Weighted clusters for the spin-1/2 ring-exchange model on the rectangular lattice, J = (1, 0.2), K = 1

Spins 1/2 sit on the infinite rectangular lattice (a square lattice of coupled chains). Its 2D cell has one site (A), and A(1,0) is A shifted by (1,0) cells. Each cell's two bonds form two symmetry classes:
class 1, J₁ = 1: A–A(1,0) (making chains)
class 2, J₂ = 0.2: A–A(0,1) (making chains)
H = Σ J Sᵢ·Sⱼ + K Σ R counts each bond once, with K = 1 and ħ = 1. Each cell has a term R on the ring A–A(0,1)–A(1,1)–A(1,0). It is the cyclic permutation of the four spins plus its inverse. Bound the ground-state energy per site, e.

Bounds are rounded outwards (lower ones down, upper ones up). Unless stated otherwise, gaps and percentages come from the printed numbers.

Let c₁, c₂ be the means of ⟨S·S⟩ over each class and r that of ⟨R⟩ over the rings. Then e = c₁ + 0.2 c₂ + r. One bond has S·S = −3/4, 1/4 at total spin 0, 1, with levels −0.75, 0.25 in class 1; −0.15, 0.05 in class 2. R lies between −2 and 2. Term by term, e ≥ −0.75 − 0.15 − 2 = −2.9000.

Any state bounds e from above. These repeat a unit along the given cell vectors, perhaps with commuting or disjoint gates on top, so that interval arithmetic can evaluate them on the infinite lattice.
optimized unit | repeated by | e ≤
four unentangled spins | (2,0) (0,2) | −0.52 + 10⁻⁶
one 16-site cluster | (4,0) (0,4) | −0.9612
one 16-site cluster joined by three 4-site gates | (4,0) (0,4) | −1.0711

For Anderson's cluster bound, spread one cell's total couplings, 1 for c₁, 0.2 for c₂ and 1 for r, over the matching terms in a cluster, to make an operator W. Averaged over its symmetry copies, ⟨W⟩ = e in the ground state, so e ≥ λ for its lowest eigenvalue λ. The weights can be tuned, and other terms added with weights that cancel over equivalent places, since neither changes that average. These are six of 39 clusters tried with tuned weights, each the best trade-off of bound and simplicity in its size range, except V, picked as a weaker contrast:
I, a class-1 bond with four of its six neighbours: A, A(1,0), A(0,1), A(0,−1), A(1,1), A(1,−1)
II, a square with four of its eight neighbours: A, A(1,0), A(1,1), A(0,1), A(−1,0), A(−1,1), A(0,−1), A(1,−1)
III, a class-2 bond with its six neighbours and three further sites: A, A(0,1), A(−1,0), A(−1,1), A(1,0), A(1,1), A(0,−1), A(0,2), A(−1,−1), A(−1,2), A(1,−1)
IV, a square with its eight neighbours and one further site: A, A(1,0), A(1,1), A(0,1), A(−1,0), A(−1,1), A(0,−1), A(1,−1), A(0,2), A(1,2), A(2,0), A(2,1), A(−1,−1)
V, A with its four neighbours and eight further sites: A, A(0,1), A(0,−1), A(1,0), A(−1,0), A(0,2), A(0,−2), A(0,3), A(0,−3), A(1,1), A(1,−1), A(−1,1), A(−1,−1)
VI, a square with its eight neighbours and four further sites: A, A(1,0), A(1,1), A(0,1), A(−1,0), A(2,0), A(−1,1), A(2,1), A(0,−1), A(1,−1), A(0,2), A(1,2), A(−1,−1), A(2,−1), A(−1,2), A(2,2)

The table has certified lower bounds on e, with the number of free weights in brackets. The gap is from a row's best bound to the best trial state's energy, relative to 1.3211, that state's depth below the infinite-temperature energy 0.25.
cluster | sites | bonds by class | equal weights | tuned weights | added pair terms | added four-site terms | gap | seconds
I | 6 | 3+4 | −2.1878 | −2.1870 (1) | none free | none free | 84% | <0.1
II | 8 | 5+5 | −1.9180 | −1.7429 (10) | −1.6870 (22) | −1.5506 (143) | 36% | 0.4
III | 11 | 7+8 | −1.6657 | −1.5723 (17) | −1.5529 (48) | not run | 36% | 0.9
IV | 13 | 9+9 | −1.5948 | −1.4769 (21) | −1.4616 (69) | not run | 30% | 6
V | 13 | 6+10 | −1.6988 | −1.6241 (4) | −1.5851 (15) | not run | 39% | 1
VI | 16 | 12+12 | −1.5742 | −1.4170 (9) | −1.4034 (24) | not run | 25% | 21
On VI, tuned weights close 31% of the gap from −1.5742 and added pair terms 2.7%. The 11 sites of III beat the 13 of V by 0.0322.

Number the sites of VI from 1 to 16. Each row's terms share its weight evenly.
for | terms | equal weight | mean in a ground state of that W | tuned weight
c₁ | 1–2, 3–4 | 1/6 | −0.129 | 0.41
c₁ | 1–5, 2–6, 3–8, 4–7 | 1/3 | −0.152 | 0.5
c₁ | 9–10, 11–12 | 1/6 | −0.154 | 0
c₁ | 9–13, 10–14, 11–15, 12–16 | 1/3 | −0.278 | 0.09
c₂ | 1–4, 2–3 | 1/30 | −0.112 | 0.09
c₂ | 1–9, 2–10, 3–12, 4–11 | 1/15 | −0.118 | 0.13
c₂ | 5–7, 6–8 | 1/30 | −0.117 | −0.07
c₂ | 5–13, 6–14, 7–15, 8–16 | 1/15 | −0.192 | 0.05
r | 1–4–3–2 | 1/9 | −0.452 | 0.22
r | 4–11–12–3, 9–1–2–10 | 2/9 | −1.070 | 0.3
r | 2–3–8–6, 5–7–4–1 | 2/9 | −1.268 | 0.29
r | 3–12–16–8, 7–15–11–4, 10–2–6–14, 13–5–1–9 | 4/9 | −1.767 | 0.19
Equal weights let r be −1.767 on 3–12–16–8 but −0.452 on the equivalent 1–4–3–2. Tuning gives these two terms the weights 0.048 and 0.22, and both means become −1.204 in a mixture of the tuned W's lowest states. For total Sᶻ = 0, 1, 2, 3, 4, W's lowest levels are −1.4173, −1.4172, −1.3979, −1.3404, −1.2830, and no other sector goes below the least of them. With these rounded weights, interval Cholesky factorization proves W ≥ −1.4174, so e ≥ −1.4174. The table's −1.4170 comes from a separate certificate, with the weights tuned to seven decimals.

That optimum still tells apart operators that the lattice makes equivalent. Added terms equalize the sets (a), (b) and (c) in turn, each the best of up to four tried, using eight of the 15 further free weights.
set | added terms | mean just before its turn | weight
(a) | S·S on 1–8, 2–7, 3–5, 4–6 | −0.021 | 0.1
(a) | S·S on 1–14, 2–13, 3–15, 4–16 | −0.011 | 0.08
(a) | S·S on 5–10, 6–9, 7–12, 8–11 | −0.093 | −0.18
(b) | S·S on 1–12, 2–11, 3–9, 4–10 | 0.003 | 0.04
(b) | S·S on 1–15, 2–16, 3–14, 4–13 | 0.008 | 0.06
(b) | S·S on 5–11, 6–12, 7–9, 8–10 | −0.049 | −0.1
(c) | S·S on 1–3, 2–4 | −0.017 | 0.12
(c) | S·S on 1–7, 2–8, 3–6, 4–5 | −0.037 | −0.02
(c) | S·S on 1–10, 2–9, 3–11, 4–12 | −0.029 | 0.01
(c) | S·S on 1–13, 2–14, 3–16, 4–15 | −0.033 | 0
(c) | S·S on 5–9, 6–10, 7–11, 8–12 | −0.062 | −0.11
The twelve earlier weights are now 0.52, 0.42, 0.02, 0.04, 0.16, 0.15, −0.09, −0.02, 0.21, 0.28, 0.28, 0.23. With this rounding, W ≥ −1.4045, so e ≥ −1.4045, a gain of 0.0129. With unrounded weights, the three steps bring 51%, 29% and 20% of the gain. The table's −1.4034 comes from a separate certificate, with all 24 free weights tuned to seven decimals.

The best lower bound is the table's entry for VI with added pair terms, whose certificate isn't printed. So −1.4034 ≤ e ≤ −1.0711, which is 0.5511 to 0.8834 below the unentangled state's −0.52. Diagonalizing 16 sites with periods (4,0) (0,4) gives an uncertified −1.2949.
uncertified mean | optimum of cluster VI | best trial state | difference × coefficient in e
c₁ | −0.1878 | −0.1273 | 0.0605
c₂ | −0.1079 | −0.0626 | 0.0091
r | −1.1940 | −0.9313 | 0.2627
The last column adds up to 0.3323, which is cluster VI's gap.

Retuning cluster IV, without added terms, at other values of K gives these bounds, beside its uncertified means:
K | e ≥ | c₁ | c₂ | r
0.25 | −0.5867 | −0.34 | −0.08 | −0.93
0.5 | −0.8608 | −0.25 | −0.10 | −1.18
0.75 | −1.1641 | −0.22 | −0.11 | −1.24
1.25 | −1.7940 | −0.18 | −0.11 | −1.27
1.5 | −2.1134 | −0.17 | −0.11 | −1.28
2 | −2.7558 | −0.16 | −0.12 | −1.29
Used as a trial state at another K, the original ground state has energy e + (r)(K − 1), which can't be below that row's bound. Since e ≤ −1.0711, K = 2 gives r ≥ (−2.7558 + 1.0711)/1 ≥ −1.685 and K = 0.25 gives r ≤ (−0.5867 + 1.0711)/(−0.75) ≤ −0.645.